Closed-walk bounds for the Kitaev model on a modulated hyperoctagon lattice, K = (3, 1)

Spins 1/2, with their three Pauli matrices Γ, sit on an infinite hyperoctagon lattice with a periodic pattern of couplings. Its 3D cell has four sites (A, B1 to B3), and B2(0,0,1) is B2 shifted by (0,0,1) cells. Each cell's six bonds form two symmetry classes:
class 1, K₁ = 3: A–B1, A–B2, A–B3 (making three-arm stars)
class 2, K₂ = 1: B1–B2(0,0,1), B1–B3(0,−1,0), B2–B3(−1,−1,−1) (making chains)
A site uses a different Γ for each of its bonds in H = Σ K ΓᵢΓⱼ. Bound the ground-state energy per site, e, without assuming a flux sector.

Bounds are rounded outwards (lower ones down, upper ones up). Gaps come from the printed bounds.

Kitaev's mapping turns H into free Majorana fermions with conserved bond signs uᵢⱼ = −uⱼᵢ = ±1. For the best signs, e = −⟨|ε|⟩/2, averaged over the eigenvalues ε of Mᵢⱼ = iKuᵢⱼ. Row sums show |ε| ≤ 9. The moments μₙ = ⟨εⁿ⟩ count closed walks, and odd loops cancel against their reverses. Let w₁, w₂, w₃, w₄ be the mean product of iu around these loops, from −1 (π flux) to 1:
w₁: A–B1–B2(0,0,1)–A(0,0,1)–B3(0,0,1)–B1(0,1,1)–A(0,1,1)–B2(0,1,1)–B1(0,1,0)–B3, three decagons a cell
w₂: A–B1–B3(0,−1,0)–B2(1,0,1)–B1(1,0,0)–A(1,0,0)–B2(1,0,0)–B3(0,−1,−1)–B1(0,0,−1)–B2, three decagons a cell
w₃: A–B2–B1(0,0,−1)–B3(0,−1,−1)–B2(1,0,0)–A(1,0,0)–B1(1,0,0)–B2(1,0,1)–A(1,0,1)–B3(1,0,1)–B1(1,1,1)–A(1,1,1)–B2(1,1,1)–B3, three 14-site loops a cell
w₄: A–B1–B3(0,−1,0)–B2(1,0,1)–A(1,0,1)–B3(1,0,1)–B1(1,1,1)–B2(1,1,2)–B3(0,0,1)–B1(0,1,1)–A(0,1,1)–B2(0,1,1)–B1(0,1,0)–B3, three 14-site loops a cell
With ΣK² = 27 at A and 11 at B1,
  μ₂ = 15
  μ₄ = 423
  μ₆ = 12651
  μ₈ = 386895
  μ₁₀ = 12044835 + 10935w₁ + 1215w₂
  μ₁₂ = 380890071 + 1312200w₁ + 145800w₂
  μ₁₄ = 12211115211 + 100243332w₁ + 11519172w₂ + 137781w₃ + 15309w₄

Cauchy–Schwarz gives e ≥ −√μ₂/2 ≥ −1.9365. An even polynomial that touches t = |ε| from above at 3/2 and 11/2 uses more:
  249381 + 140860t² − 4688t⁴ + 64t⁶ − 362208t = (2t − 3)²(2t − 11)²(229 + 56t + 4t²) ≥ 0.
Averaging gives 362208⟨|ε|⟩ ≤ 1188921 for any flux. So e ≥ −396307/241472 > −1.6413.

For a trial sector, take u = 1 along each bond as listed. Then w₁ = 1, w₂ = 1, w₃ = 1 and w₄ = 1, and this sector has μ₄ = 423 and μ₆ = 12651. Hölder's inequality gives e ≤ −√(μ₂³/μ₄)/2 ≤ −1.4123, and polynomials under |ε| of degree 8, 12, 16, 20 and 32 give −1.4761, −1.5554, −1.5728, −1.5766 and −1.5881. An uncertified band sum is −1.5946.

Any even polynomial above |ε| on [0, 9] bounds e from below once every loop is given its worst flux. A linear program picks one of each degree, and Sturm's theorem checks it. The last two columns describe the uncertified optimum, and like the gap they use the loop relations.
degree | loop types | e ≥ | with loop relations | relative gap to −1.5881 | touches at t | w₁, w₂, w₃, w₄
2 | 0 | −1.9365 | −1.9365 | 22% | 3.9 | –
4 | 0 | −1.8524 | −1.8524 | 17% | 3.5, 9.0 | –
6 | 0 | −1.6398 | −1.6398 | 3.3% | 1.4, 5.5 | –
8 | 0 | −1.6306 | −1.6306 | 2.7% | 1.3, 5.4, 9.0 | –
10 | 2 | −1.6127 | −1.6127 | 1.5% | 1.1, 5.0, 5.8 | 1, 1
12 | 2 | −1.6120 | −1.6120 | 1.5% | 1.1, 4.9, 5.8, 9.0 | 1, 1
14 | 4 | −1.6088 | −1.6088 | 1.3% | 1.0, 3.5, 5.2, 5.9 | 1, 1, 1, 1
16 | 13 | −1.6082 | −1.6081 | 1.3% | 1.0, 3.1, 5.2, 5.9, 9.0 | 1, 1, 1, 1
18 | 34 | −1.6037 | −1.6024 | 0.90% | 0.8, 1.7, 4.9, 5.5, 6.1 | 1, 1, 1, 1
20 | 67 | −1.6035 | −1.6017 | 0.86% | 0.8, 1.6, 4.9, 5.5, 6.1 | 1, 1, 1, 1
The 2514 loop relations at degree 20 are among the linear inequalities that follow when two loops' signs fix that of a third.

The best lower bound is the table's entry for degree 20 with loop relations, from a separate polynomial that isn't printed. So −1.6017 ≤ e ≤ −1.5881. The 0.0136 between the bounds is too wide for this energy argument to fix the sign of w₁, w₂ or w₃. Only w₁, w₂ and w₃ were tested in this way.